Frustrated array of π junctions on the stacked kagome lattice: moment bootstrap

On the infinite stacked kagome lattice (kagome layers directly above one another), each site has a phase θ and an integer charge n = −i∂/∂θ. A site has 4 in-plane bonds and 2 interlayer bonds. With θ_ij = θ_i − θ_j,
H = ½ Σ n_i² + Σ_in-plane cos θ_ij + 0.1 Σ_interlayer cos θ_ij.
Bound the ground-state energy per site, e.

Bounds and proved ranges are rounded outwards (lower ends down, upper ends up). Gaps come from the rounded bounds.

A first lower bound is an uncertainty relation. Let C + iS = −Σ_in-plane exp i(θ − θ_j) − 0.1 Σ_interlayer exp i(θ − θ_j) around a site, so that C² + S² ≤ 17.64. For A = n − i(1/3)S, A†A ≥ 0 reads n² ≥ (1/3)C − (1/9)S². A site's energy is at least ½n² − ½C ≥ (1/18)C² − (1/3)C − 0.98, so e ≥ −1.48.

Trial states give the upper bounds −0.425 from a mean-field product with |⟨exp iθ⟩| = 0.81; −0.441 from a product of clusters of 3 sites.

The bootstrap works with the moments of a large periodic lattice's ground state, which stays a ground state when averaged over the space group, complex conjugation, the global phase and (θ, n) → (−θ, −n). Let 1 be a neighbour of site 0 across an in-plane bond and 2 be a neighbour across an interlayer bond, with a prime for another such neighbour, and average over the choices. Products are Weyl-ordered. Then
e = ½⟨n²⟩ + 2⟨cos(θ₀ − θ₁)⟩ + 0.1⟨cos(θ₀ − θ₂)⟩.
Minimizing this under constraints that the ground state obeys gives a lower bound. For any operators O, the matrix ⟨O†O′⟩ is positive (positivity), and ⟨[H, O]⟩ = 0 (stationarity). As no O can lower the energy, the matrix G(O, O′) = ½⟨O†[H, O′] + O′†[H, O]⟩ is positive too (stability). For example,
⟨[H, n₀ exp i(θ₀ − θ₁)]⟩ = 1/2 + (3/2)⟨cos(θ₁ − θ₁′)⟩ + 0.1⟨cos(θ₁ − θ₂)⟩ − ⟨n₀n₁ cos(θ₀ − θ₁)⟩ + ⟨n₀² cos(θ₀ − θ₁)⟩ − ½⟨cos(2θ₀ − 2θ₁)⟩ − (3/2)⟨cos(2θ₀ − θ₁ − θ₁′)⟩ − 0.1⟨cos(2θ₀ − θ₁ − θ₂)⟩ = 0
⟨[H, n₀ exp i(θ₀ − θ₂)]⟩ = 0.05 + 2⟨cos(θ₁ − θ₂)⟩ + 0.05⟨cos(θ₂ − θ₂′)⟩ − ⟨n₀n₂ cos(θ₀ − θ₂)⟩ + ⟨n₀² cos(θ₀ − θ₂)⟩ − 0.05⟨cos(2θ₀ − 2θ₂)⟩ − 2⟨cos(2θ₀ − θ₁ − θ₂)⟩ − 0.05⟨cos(2θ₀ − θ₂ − θ₂′)⟩ = 0
G(n, n) = −2⟨cos(θ₀ − θ₁)⟩ − 0.1⟨cos(θ₀ − θ₂)⟩
G(exp(iθ), exp(iθ)) = 1/2
G(n exp(iθ), n exp(iθ)) = 1/8 + (3/2)⟨n²⟩ − 2⟨cos(θ₀ − θ₁)⟩ − 0.1⟨cos(θ₀ − θ₂)⟩
G(exp(iθ), n exp(iθ)) = 1/4 + ⟨n²⟩

The first rung is positivity for the operators 1, n₀, and n_j and exp ±iθ_0j for the 6 neighbours j of site 0. Later rungs add stationarity and stability, which grow with the moments in use, and these groups of operators (not counting any that the first rung has):
phases (25 operators): exp iθ within two steps
two-step (66 operators): exp iθ_ik for two-step paths ijk that contain site 0
doubles (12 operators): exp 2iθ_ij on bonds at site 0
kicks (38 operators): exp iθ_i times 1, n_i, n_j or exp iθ_ij on the same bonds
currents (24 operators): n_i exp ±iθ_ij there
Each dual certificate is checked in interval arithmetic. Its residual is controlled by a priori bounds from ⟨n²⟩ ≤ 4.3, which holds because e is at most the energy of n = 0.

Each row keeps the earlier constraints. Where there was a choice, the first column shows the gap that each candidate would leave, and the best was taken. Gaps to −0.441 are relative to the best trial state's gain over the state n = 0, which is 0.441.
gap if added | added | moments | largest matrix | e ≥ | gap | seconds (other candidates excluded)
– | first rung | 20 | 20 | −0.688 | 56% | 0.02
phases 56%, two-step 40%, doubles 54%, kicks 33%, currents 34%, stationarity 56%, stability 56% | kicks | 66 | 38 | −0.588 | 33% | 0.03
phases 32%, two-step 28%, doubles 33%, currents 33%, stationarity 32%, stability 33% | two-step | 218 | 86 | −0.565 | 28% | 0.2
phases 27%, doubles 28%, currents 24%, stationarity 26%, stability 28% | currents | 238 | 110 | −0.547 | 24% | 0.3
phases 24%, doubles 22%, stationarity 22%, stability 22% | doubles | 293 | 122 | −0.539 | 22% | 0.3
phases 22%, stationarity 21%, stability 21% | stability | 752 | 122 | −0.535 | 21% | 2
phases 21%, stationarity 20% | stationarity | 752 | 122 | −0.528 | 20% | 2
– | phases | 927 | 122 | −0.528 | 20% | 3
The last rung has 91 stationarity equations. Its gap is 27% without two-step, 24% without currents, 21% without stability, 21% without stationarity and still 20% without any one of doubles, kicks or phases.

Some optimal moments of the first and last rungs follow. They are uncertified, and quantities at an optimum use their unrounded values. Extremizing a moment on the last rung, with the energy held below the best trial state's, proves a range for it. A dash marks a first-rung moment that isn't in e.
moment | first rung | last rung | proved range
⟨n²⟩ | 0.33 | 0.47 | 0.28 to 0.71
⟨cos(θ₀ − θ₁)⟩ | −0.394 | −0.353 | −0.369 to −0.278
⟨cos(θ₀ − θ₂)⟩ | −0.64 | −0.55 | −0.70 to 0.44
⟨n₀n₁⟩ | – | −0.09 | −0.22 to 0.12
⟨cos(2θ₀ − 2θ₁)⟩ | – | −0.11 | −0.19 to 0.20
At the last optimum, G(exp(iθ), n exp(iθ))² ≤ G(exp(iθ), exp(iθ)) G(n exp(iθ), n exp(iθ)) reads 0.717² ≤ 0.500 × 1.59. In all, −0.528 ≤ e ≤ −0.441. Fitted to the last rung's moments, the operator A ≈ n₀ + 0.49i Σ_in-plane sin θ_0j + 0.19i Σ_interlayer sin θ_0j + 0.045i Σ_in-plane sin 2θ_0j + 0.0048i Σ_interlayer sin 2θ_0j has ⟨A†A⟩ = 0.00084 before rounding, against 0.47 for its first term alone, so its square is a nearly tight constraint.

With kicks, two-step, currents, doubles and stability added, at other Josephson couplings:
factor | e ≥ | trial state's e | ⟨n²⟩
1/4 | −0.059 | −0.024 | 0.02 to 0.27
1/2 | −0.191 | −0.114 | 0.06 to 0.52
2 | −1.35 | −1.23 | 0.46 to 1.02
4 | −3.13 | −3.00 | 0.84 to 1.43